Casimir bounds for Cr₈ as a sawtooth ring of 4 triangles

All 8 sites are Cr³⁺ (s = 3/2). H = Σ J Sᵢ·Sⱼ over 12 bonds (model values, cm⁻¹):
J = 4 on 1–2, 1–3, 1–7, 1–8, 2–3, 3–4, 3–5, 4–5, 5–6, 5–7, 6–7, 7–8
Bound E₀, the lowest of its 65,536 energies, by splitting H into solvable pieces.

Bounds are rounded outwards (lower ones down, upper ones up). Gaps, the slack and its shares come from the printed numbers.

If H is a sum of pieces, E₀ is at least the sum of their lowest eigenvalues. S(A) sums the spins on the sites A, so S(A)² = Σ s(s+1) + 2Σ Sᵢ·Sⱼ. Two such spins of sizes a and b, coupled to c (written a ⊗ b → c), have S(A)·S(B) = [c(c+1) − a(a+1) − b(b+1)]/2. Images are under the 8 symmetries generated by (2 8)(3 7)(4 6) and (1 3)(4 8)(5 7).

Minimizing each bond, E₀ ≥ −12×4×(3/2)×(3/2 + 1) = −180. That would need S₁·S(2,3,7,8) = −4×3.75 = −15, below its minimum −10.5.

A star is a site with some of its neighbours. A linear program shares the couplings among stars:
  2 S₁·S(2,3,8) ≥ −2×(3/2)×(9/2 + 1) = −16.5 [8 images]
Pairs in several pieces get their full J: 2×2 = 4 on 1–2, 1–3 (and pairs equivalent by symmetry). So E₀ ≥ −8×16.5 = −132. No weights do better: ⟨Sᵢ·Sⱼ⟩ = −3 on 1–2, 1–8, 2–3, 3–4, 4–5, 5–6, 6–7, 7–8; −2.25 on 1–3, 1–7, 3–5, 5–7 obeys all such inequalities at this energy. But it makes S(1,2,3)² = 11.25 + 2×(−2×3 − 2.25) = −5.25, below its minimum 0.75.

Adding triangles:
  2 S(1,2,3)² ≥ 2×(1/2)×(3/2) = 1.5; likewise S(1,7,8)², S(3,4,5)² and S(5,6,7)²
Subtract the squares' s(s+1) terms, 24×3.75 = 90. So E₀ ≥ 4×1.5 − 90 = −84. Bicliques such as S(1,5)·S(3,7) gain nothing.

S(A)², S(B)² and S(A)·S(B) commute, so mixed pieces are solvable too, bonded or not:
  0.28 S(1,3,5,7)·S(2,4,6,8) + 0.2 S(1,3,5,7)² + 0.09 S(2,4,6,8)² is least at 4 ⊗ 6 → 2: 0.28×(−28) + 0.2×20 + 0.09×42 = −0.06
  −0.74 S(1,2,3)·S(5,6,7) + 0.31 S(1,2,3)² + 0.31 S(5,6,7)² is least at 1/2 ⊗ 1/2 → 1: −0.74×0.25 + 0.31×0.75 + 0.31×0.75 = 0.28 [2 images]
  1.72 S₁·S(2,3,7,8) + 0.43 S(2,3,7,8)² is least at 3/2 ⊗ 3 → 3/2: 1.72×(−6) + 0.43×12 = −5.16 [4 images]
  −0.36 S₂·S(4,5,7,8) + 0.14 S(4,5,7,8)² is least at 3/2 ⊗ 1 → 5/2: −0.36×1.5 + 0.14×2 = −0.26 [4 images]
  −0.32 S(1,2)·S(4,5) + 0.12 S(1,2)² + 0.12 S(4,5)² is least at 3 ⊗ 3 → 6: −0.32×9 + 0.12×12 + 0.12×12 = 0 [4 images]
Pairs in several pieces get their full J: 1.72 + 0.86 + 0.62 + 2×0.28 + 0.24 = 4 on 1–2; 2×1.72 + 0.62 + 0.4 + 0.28 − 0.74 = 4 on 1–3; 0.86 + 2×0.28 − 0.32 − 0.36 − 0.74 = 0 on 1–4; 2×0.86 + 0.4 − 2×0.32 − 2×0.74 = 0 on 1–5; 0.86 + 0.18 − 0.32 − 2×0.36 = 0 on 2–4; 2×0.28 + 0.18 − 0.74 = 0 on 2–6 (and pairs equivalent by symmetry). Subtract the squares' s(s+1) terms, 15.92×3.75 = 59.7. So E₀ ≥ −0.06 + 2×0.28 − 4×5.16 − 4×0.26 − 59.7 = −80.88.

Any state's mean energy bounds E₀ from above. A collinear state with 3, 7 down frustrates 1–2, 1–8, 4–5, 5–6 and gives −8×9 + 4×9 = −36. In a coupled state Sᵢ acts as gᵢS(A) (projection theorem), with g = 1 at first. Joining A to B adds the energy K times the product S(A)·S(B), where K = Σ J gᵢgⱼ over the bonds between them:
  Align S(1,4,6) to 9/2: g = 1/3.
  Align S(2,5,8) to 9/2: g = 1/3.
  Align S(3,7) to 3: g = 1/2.
  S(1,4,6) with S(2,5,8), 9/2 ⊗ 9/2 → 4: product (20 − 24.75 − 24.75)/2 = −14.75, K = 4×4×(1/3)×(1/3) = 16/9, energy −236/9; g scales by 1/2 and 1/2.
  S(1,2,4,5,6,8) with S(3,7), 4 ⊗ 3 → 1: product (2 − 20 − 12)/2 = −15, K = 8×4×(1/6)×(1/2) = 8/3, energy −40.
So E₀ ≤ −236/9 − 40 = −596/9, with S = 1.

method | certified E₀ | relative gap to −73.264
12 bonds | ≥ −180.000 | 146%
+ 48 stars | ≥ −132.000 | 80%
+ 4 triangles | ≥ −84.000 | 15%
+ 1 biclique | ≥ −84.000 | 15%
15 pieces as above | ≥ −80.880 | 10%
best mixed pieces found (0.1 s) | ≥ −80.813 | 10%
SDP, ⟨O†O⟩ ≥ 0 for O linear in the spins (6 moments, <0.1 s) | ≥ −90.001 | 23%
SDP, O quadratic (71 moments, <0.1 s) | ≥ −77.472 | 5.7%
collinear | ≤ −36.000 | 51%
coupled | ≤ −66.222 | 9.6%
matrix-product state (50 multiplets kept, S = 2, 1 s) | ≤ −73.264 | 0

Uncertified ⟨Sᵢ·Sⱼ⟩, averaged over images, in the matrix-product state (coupled state in brackets): −1.82 (−1.44) on 1–2, −0.94 (−1.25) on 1–3. The last split's slack, −73.264 + 80.88 = 7.616, divides among its pieces by how far their means in that state (from unrounded correlations) exceed their minima:
piece | mean | minimum | share with images
−0.74 S(1,2,3)·S(5,6,7) + 0.31 S(1,2,3)² + 0.31 S(5,6,7)² | 1.59 | 0.28 | 34%
1.72 S₁·S(2,3,7,8) + 0.43 S(2,3,7,8)² | −4.63 | −5.16 | 28%
−0.32 S(1,2)·S(4,5) + 0.12 S(1,2)² + 0.12 S(4,5)² | 0.35 | 0 | 18%
−0.36 S₂·S(4,5,7,8) + 0.14 S(4,5,7,8)² | 0.05 | −0.26 | 16%
0.28 S(1,3,5,7)·S(2,4,6,8) + 0.2 S(1,3,5,7)² + 0.09 S(2,4,6,8)² | 0.15 | −0.06 | 3%
Rounding makes the shares total 99%.